Effective mass along ∇x from the ground state's density, in a simple cubic lattice with space group P23

In the infinite continuum, H = −∇² + (∇²√ρ)/√ρ has ground state √ρ, where

ρ = 1 + 0.15 C₁ − 0.3 C₂ + 0.04 C₃
C₁ = cos x + cos y + cos z
C₂ = sin x sin y sin z
C₃ = cos(2x + y) + cos(2x − y) + cyclic

For small k along ∇x the lowest band is φ|k|². Bound φ = m/m*, which is also a mean-field condensate's superfluid fraction at this density. “+ cyclic” adds the two images, under x → y → z → x, of all the terms before it in its sum.

Bounds are rounded outwards (lower ones down, upper ones up). Percentages come from the printed numbers.

For periodic u, the state √ρ exp(iκ(x + u)) has energy κ²J, where J = ⟨ρ|∇(x + u)|²⟩ is a mean over the cell. The best u is exact to order κ², so φ = min J. Subdividing the cell proves 0.3 ≤ ρ ≤ 1.7, so φ ≥ 0.3. By Cauchy–Schwarz, any conserved current also gives a lower bound. A uniform one gives φ ≥ 1/⟨1/ρ⟩ ≥ 0.94, and straight streamlines (Leggett) the mean of each line's harmonic mean, φ ≥ 0.97. At fixed x, ρ averages to 1 + 0.15 cos x, so the best u(x) gives the harmonic mean of that, φ ≤ 0.989.

Any u has a residual r = ∇·ρ∇(x + u), and correcting it would lower J by exactly ⟨r (−∇·ρ∇)⁻¹ r⟩. Replacing ρ there by its extremes puts the minimum between J − R/0.3 and J − R/1.7, where R = ⟨r (−∇²)⁻¹ r⟩. These 29 waves are needed, with −∇²f = tf:

wave | t | mean square
f₁ = sin x | 1 | 1/2
f₂ = cos x sin y sin z | 3 | 1/8
f₃ = sin 2x cos y | 5 | 1/4
f₄ = sin x cos 2z | 5 | 1/4
f₅ = sin x cos y | 2 | 1/4
f₆ = sin x cos z | 2 | 1/4
f₇ = sin y sin z | 2 | 1/4
f₈ = sin 2x | 4 | 1/2
f₉ = cos 2x sin y sin z | 6 | 1/8
f₁₀ = sin 2x cos y cos z | 6 | 1/8
f₁₁ = cos x sin 2y sin z | 6 | 1/8
f₁₂ = sin x cos 2y cos z | 6 | 1/8
f₁₃ = cos x sin y sin 2z | 6 | 1/8
f₁₄ = sin x cos y cos 2z | 6 | 1/8
f₁₅ = sin 2x cos 2y | 8 | 1/4
f₁₆ = sin 2x cos 2z | 8 | 1/4
f₁₇ = sin 3x cos y | 10 | 1/4
f₁₈ = sin x cos 3z | 10 | 1/4
f₁₉ = sin y sin 3z | 10 | 1/4
f₂₀ = sin 2x cos 2y cos 2z | 12 | 1/8
f₂₁ = cos 3x sin 2y sin z | 14 | 1/8
f₂₂ = sin 3x cos y cos 2z | 14 | 1/8
f₂₃ = sin 2x cos 3y cos z | 14 | 1/8
f₂₄ = cos 2x sin y sin 3z | 14 | 1/8
f₂₅ = cos x sin 3y sin 2z | 14 | 1/8
f₂₆ = sin x cos 2y cos 3z | 14 | 1/8
f₂₇ = sin 4x | 16 | 1/2
f₂₈ = sin 4x cos 2y | 20 | 1/4
f₂₉ = sin 2x cos 4z | 20 | 1/4

∇x·∇C₁ = −f₁, ∇x·∇C₂ = f₂ and ∇x·∇C₃ = −4 f₃ − 2 f₄. So u = 0 has r = −0.15 f₁ − 0.3 f₂ − 0.16 f₃ − 0.08 f₄ and R = 0.15²×(1/2)/1 + 0.3²×(1/8)/3 + 0.16²×(1/4)/5 + 0.08²×(1/4)/5 ≈ 0.01660, giving 0.944 ≤ φ ≤ 0.991, which gains nothing from below. Next vary u in f₁, f₂, f₃ and f₄.

−∇·(C₁∇f₁) = f₅ + f₆ + f₈
−∇·(C₂∇f₁) = −f₉
−∇·(C₃∇f₁) = f₅ + 2 f₁₂ + 2 f₁₆ + 3 f₁₇
−∇·(C₁∇f₂) = f₇ + 2 f₉ + 2 f₁₁ + 2 f₁₃
−∇·(C₂∇f₂) = (1/4) f₈ − (1/2) f₁₅ − (1/2) f₁₆ + (3/4) f₂₀
−∇·(C₃∇f₂) = −f₉ + f₁₁ − f₁₃ + 2 f₁₉ + 3 f₂₁ + 3 f₂₄ + 3 f₂₅
−∇·(C₁∇f₃) = (3/2) f₅ + 2 f₈ + 5 f₁₀ + 3 f₁₅ + (7/2) f₁₇
−∇·(C₂∇f₃) = f₁₁ − 2 f₂₁
−∇·(C₃∇f₃) = 3 f₁₀ + 3 f₁₄ + 7 f₂₂ + 7 f₂₃ + 4 f₂₇ + 5 f₂₈
−∇·(C₁∇f₄) = (3/2) f₆ + 5 f₁₄ + 3 f₁₆ + (7/2) f₁₈
−∇·(C₂∇f₄) = −(1/2) f₇ + f₉ + (3/2) f₁₉ − 2 f₂₄
−∇·(C₃∇f₄) = f₈ + 3 f₁₂ − 3 f₁₄ + 7 f₂₂ + 7 f₂₆ + 5 f₂₉

With coefficients c₁, c₂, c₃ and c₄, J = 1 + 0.15 c₁ + 0.075 c₂ + 0.08 c₃ + 0.04 c₄ + 0.5 c₁² + 0.375 c₂² + 1.25 c₃² + 1.25 c₄². Near its minimum, u = −0.15 f₁ − 0.1 f₂ − 0.03 f₃ − 0.02 f₄ has J ≈ 0.98343 and
r = −0.01 f₃ + 0.02 f₄ + 0.03525 f₅ + 0.027 f₆ + 0.018 f₇ + 0.0248 f₈ + 0.065 f₉ + 0.0261 f₁₀ + 0.025 f₁₁ + 0.0144 f₁₂ + 0.026 f₁₃ + 0.0162 f₁₄ + 0.0285 f₁₅ + 0.036 f₁₆ + 0.03375 f₁₇ + 0.0105 f₁₈ − 0.001 f₁₉ − 0.0225 f₂₀ + 0.03 f₂₁ + 0.014 f₂₂ + 0.0084 f₂₃ + 0.024 f₂₄ + 0.012 f₂₅ + 0.0056 f₂₆ + 0.0048 f₂₇ + 0.006 f₂₈ + 0.004 f₂₉.
Then R ≈ 0.000649 (its largest parts being 24% from f₅, 14% from f₆ and 14% from f₉), so 0.9812 ≤ φ ≤ 0.9831. The best u has the symmetry of ∇x·∇ρ, and all such waves up to a cutoff give:

symmetrized waves in u | J ≤ | φ ≥ | φ ≤ | width/(1 − φ) | time
13 with t ≤ 5 | 0.98302 | 0.98208 | 0.98286 | 4.5% | 1 ms
29 with t ≤ 9 | 0.98279 | 0.98255 | 0.98275 | 1.2% | 2 ms
74 with t ≤ 17 | 0.982708 | 0.982691 | 0.982705 | 0.081% | 3 ms
170 with t ≤ 29 | 0.98270179 | 0.98270097 | 0.98270164 | 0.0039% | 4 ms
384 with t ≤ 51 | 0.98270147 | 0.98270143 | 0.98270146 | 0.00017% | 12 ms

So 1.01760304 ≤ m*/m ≤ 1.01760308. Second order in ρ − 1 gives 1 − 0.01660, which is provably too high, by about 4.0% of 1 − φ.

Changing the modulation gives:

ρ | second order | certified φ
1 + 0.075 C₁ − 0.15 C₂ + 0.02 C₃ | 0.9959 | [0.9958, 0.9959]
1 − 0.3 C₂ + 0.04 C₃ | 0.9947 | [0.9946, 0.9947]
1 + 0.15 C₁ + 0.04 C₃ | 0.9872 | [0.9866, 0.9867]
1 + 0.15 C₁ − 0.3 C₂ | 0.9850 | [0.9846, 0.9847]